Is the CCSD density matrix that of any state? Cyclic CH₃NS with C–H1 at 2.2 Å, (6e, 6o)

The model geometry is C1, with these bond lengths in Å: C–N 1.43; C–S 1.79; N–S 1.80; C–H1 1.09; C–H2 1.09; N–H3 1.02. Angles: H1–C–N 115°, H2–C–N 119°, H3–N–C 110°. Dihedrals: S–C–N–H3 −101°, H1–C–N–S −109°, H2–C–N–S 108°. From there C–H1 is set to 2.2 Å, the pieces moving rigidly. H is the Coulomb Hamiltonian of 6 electrons in the 6 natural orbitals of a singlet CASSCF/def2-SVP solution, with 13 inner orbitals kept full. This finite model is defined by its integrals in double precision, and its lower bounds say nothing about the continuum.

Orbitals (main atomic weights):
1: σ(C–N); N 2p 49%, C 2p 25%
2: σ(C–S); S 3p 48%, C 2p 42%
3: σ(C–H1); H1 1s 50%, C 2p 37%
4: σ*(C–H1); H1 1s 49%, C 2p 35%
5: σ*(C–S); C 2p 46%, S 3p 37%
6: σ*(C–N); C 2p 35%, N 2p 30%, C 2s 19%

The determinant Φ with occupations |222000⟩ lies at −491.1292 hartree. E is H's lowest singlet eigenvalue, in millihartree (mEh) from there, and −E will be called the correlation energy. Which positivity conditions do the CCSD moments break, and does that take the CCSD energy below E?

Energy bounds are rounded outwards (lower ones down, upper ones up), and the Hartree–Fock, MP2, CCSD and CCSD(T) energies towards E. The bounds' gaps, and the percentages that follow, come from the printed numbers.

⟨H⟩ is linear in the one- and two-electron density matrices (the moments), so its minimum under conditions that every state obeys is a lower bound, here certified in interval arithmetic. The minimizing moments are called the optimum. With annihilators a, occupations n = a†a and their total N, ⟨B†B⟩ ≥ 0 for any linear combination B of monomials aa (D), a†a† (Q) or a†a (G). For aaa (T1) or a†aa (T2), the three-electron terms cancel in ⟨B†B + BB†⟩ ≥ 0. The moments are spin-invariant, and obey the sum rules ⟨X(N − 6)⟩ = ⟨XS_z⟩ = 0 for X = 1 or a†a.

Full CI (175 singlet functions) gives a state Ψ with the leading weights |222000⟩ 0.827, |220200⟩ 0.141, |202020⟩ 0.011, |022002⟩ 0.0049, |112011⟩ 0.0039, |211110⟩ 0.0029. Ψ proves E ≤ −121.726 and is numerically exact, so a lower bound's gap to that is its own slack. MP2, CCSD (iterated from the CISD amplitudes) and CCSD(T) are floating-point values for the same H, on the restricted Hartree–Fock solution that Φ relaxes to. Its HOMO–LUMO gap is 0.43 hartree. In mEh from Φ, it lies at −0.271, MP2 at −76.669, CCSD at −120.860 and CCSD(T) at −121.489.

The CCSD moments are symmetrized matrix elements between its left (Λ) and right states. They obey the sum rules and give its energy, but since the two states differ, squares need not be positive. Like the optima, they are uncertified. In this selection, n with no arrow counts both spins.
rounded mean of | Ψ | CCSD | DQG+T1+T2 | DQG
n₁ | 1.980 | 1.980 | 1.979 | 1.977
n₂ | 1.960 | 1.961 | 1.960 | 1.954
n₃ | 1.705 | 1.708 | 1.705 | 1.702
n₄ | 0.297 | 0.293 | 0.296 | 0.300
n₅ | 0.038 | 0.037 | 0.038 | 0.044
n₆ | 0.021 | 0.021 | 0.021 | 0.023
a†₄↑a†₄↓a₃↓a₃↑ | −0.351 | −0.350 | −0.351 | −0.353
a†₅↑a†₅↓a₂↓a₂↑ | −0.114 | −0.114 | −0.114 | −0.118
a†₆↑a†₆↓a₁↓a₁↑ | −0.077 | −0.077 | −0.077 | −0.087

An eigenvalue is the least value of a condition's mean square over B with coefficients of norm 1. For the CCSD moments:
condition | eigenvalue | its operator B
D | −0.00038 | 0.52 a₅↓a₄↑ − 0.52 a₅↑a₄↓ + 0.51 a₅↓a₅↑ + 0.29 a₄↓a₄↑ − 0.15 a₆↓a₄↑ + …
Q | −0.00028 | 0.57 a†₂↑a†₃↓ − 0.57 a†₂↓a†₃↑ − 0.38 a†₃↑a†₃↓ − 0.28 a†₂↑a†₂↓ + 0.18 a†₁↑a†₂↓ + …
G | −0.00077 | 0.48 a†₂↑a₅↑ + 0.48 a†₂↓a₅↓ − 0.39 a†₃↑a₄↑ − 0.39 a†₃↓a₄↓ + 0.25 a†₁↑a₆↑ + …
T1 | −0.00002 | 0.66 a₅↓a₅↑a₂↑ − 0.35 a₅↓a₅↑a₁↑ + 0.32 a₅↑a₄↓a₃↑ − 0.22 a₄↓a₄↑a₂↑ − 0.19 a₅↑a₄↓a₂↑ + …
T2 | −0.0013 | 0.49 n₄↓a₃↑ − 0.47 a†₃↓a₄↓a₄↑ + 0.47 n₄↑a₃↑ − 0.37 n₃↓a₃↑ + 0.17 n₅↑a₃↑ + …

CCSD violates D, for example on orbitals 1 [σ(C–N)], 2 [σ(C–S)], 3 [σ(C–H1)], 4 [σ*(C–H1)] and 5 [σ*(C–S)]. Take B₁ = a₃↑a₁↑, B₂ = a₃↑a₂↑ and B₃ = a₅↑a₄↑.
rounded mean of | Ψ | CCSD
B₁†B₁ = n₁↑n₃↑ | 0.843607 | 0.843747
B₂†B₂ = n₂↑n₃↑ | 0.835427 | 0.834580
B₃†B₃ = n₄↑n₅↑ | 0.002889 | 0.000041
B₁†B₂ = n₃↑a†₁↑a₂↑ | −0.000028 | −0.000089
B₁†B₃ = a†₁↑a†₃↑a₅↑a₄↑ | −0.002510 | −0.002350
B₂†B₃ = a†₂↑a†₃↑a₅↑a₄↑ | 0.008284 | 0.005963
For B = B₁ − 2B₂ + 235B₃, the last column gives ⟨B†B⟩ = 0.843747 + 4×0.834580 + 55225×0.000041 + 4×0.000089 − 470×0.002350 − 940×0.005963 = −0.263072, against 154.763792 in Ψ.

CCSD violates Q, for example on orbitals 2 [σ(C–S)], 3 [σ(C–H1)] and 4 [σ*(C–H1)]. Take B₁ = a†₄↑a†₄↓, B₂ = a†₃↑a†₃↓ and B₃ = a†₂↑a†₃↓.
rounded mean of | Ψ | CCSD
B₁†B₁ = (1−n₄↑)(1−n₄↓) = 1 − n₄↑ − n₄↓ + n₄↑n₄↓ | 0.84906 | 0.85068
B₂†B₂ = (1−n₃↑)(1−n₃↓) = 1 − n₃↑ − n₃↓ + n₃↑n₃↓ | 0.14547 | 0.14414
B₃†B₃ = (1−n₂↑)(1−n₃↓) = 1 − n₂↑ − n₃↓ + n₂↑n₃↓ | 0.00440 | 0.00154
B₁†B₂ = a₄↓a₄↑a†₃↑a†₃↓ = a†₃↑a†₃↓a₄↓a₄↑ | −0.35099 | −0.35015
B₁†B₃ = a₄↓a₄↑a†₂↑a†₃↓ = a†₂↑a†₃↓a₄↓a₄↑ | 0.00105 | 0.00196
B₂†B₃ = −(1 − n₃↓)a†₂↑a₃↑ | 0.00009 | −0.00042
For B = 5B₁ + 12B₂ − 3B₃, the last column gives ⟨B†B⟩ = 25×0.85068 + 144×0.14414 + 9×0.00154 − 120×0.35015 − 30×0.00196 + 72×0.00042 = −0.00954, against 0.05700 in Ψ.

CCSD violates G, for example on orbitals 2 [σ(C–S)], 3 [σ(C–H1)], 4 [σ*(C–H1)] and 5 [σ*(C–S)]. Take B₁ = a†₄↑a₂↓, B₂ = a†₂↑a₅↓ and B₃ = a†₃↑a₅↓.
rounded mean of | Ψ | CCSD
B₁†B₁ = n₂↓(1−n₄↑) = n₂↓ − n₂↓n₄↑ | 0.836318 | 0.835456
B₂†B₂ = (1−n₂↑)n₅↓ = n₅↓ − n₂↑n₅↓ | 0.015295 | 0.014959
B₃†B₃ = (1−n₃↑)n₅↓ = n₅↓ − n₃↑n₅↓ | 0.003837 | 0.001023
B₁†B₂ = a†₂↓a₄↑a†₂↑a₅↓ = −a†₂↑a†₂↓a₅↓a₄↑ | −0.019012 | −0.018225
B₁†B₃ = a†₂↓a₄↑a†₃↑a₅↓ = a†₂↓a†₃↑a₅↓a₄↑ | 0.029616 | 0.028069
B₂†B₃ = −n₅↓a†₃↑a₂↑ | 0.000549 | 0.000551
For B = B₁ + 2B₂ − 27B₃, the last column gives ⟨B†B⟩ = 0.835456 + 4×0.014959 + 729×0.001023 − 4×0.018225 − 54×0.028069 − 108×0.000551 = −0.007075, against 1.960067 in Ψ.

The lower bounds L are:
conditions | L | gap over −E | seconds
DQ | −327.257 | 169% | 0.05
DQG | −126.566 | 4.0% | 0.1
DQG+T1 | −122.908 | 0.97% | 0.2
DQG+T1+T2 | −121.902 | 0.14% | 1.1
Each comes with an identity ⟨H⟩ − L = a sum of squares, which holds for any moments that obey the sum rules. Split by condition, the certificates found give, in mEh:
certificate | moments | D | Q | G | T1 | T2 | rounding | ⟨H⟩ − L
DQ | Ψ | 122.178 | 83.352 | – | – | – | 0.001 | 205.531
DQ | CCSD | 122.989 | 83.408 | – | – | – | 0.000 | 206.397
DQG | Ψ | 0.651 | 0.513 | 3.674 | – | – | 0.002 | 4.840
DQG | CCSD | 0.501 | 0.436 | 4.769 | – | – | 0.000 | 5.706
DQG+T1 | Ψ | 0.054 | 0.059 | 0.614 | 0.454 | – | 0.001 | 1.182
DQG+T1 | CCSD | 0.000 | 0.000 | 1.520 | 0.527 | – | 0.001 | 2.048
DQG+T1+T2 | Ψ | 0.001 | 0.004 | 0.068 | 0.003 | 0.098 | 0.002 | 0.176
DQG+T1+T2 | CCSD | 0.006 | 0.009 | 0.376 | 0.028 | 0.622 | 0.001 | 1.042

CCSD is at least 0.866 mEh above E (about 0.71% of −E), although no state has its moments. CCSD(T) is at least 0.237 mEh above E (about 0.19% of −E). MP2 is at least 45.057 mEh above E (about 37% of −E).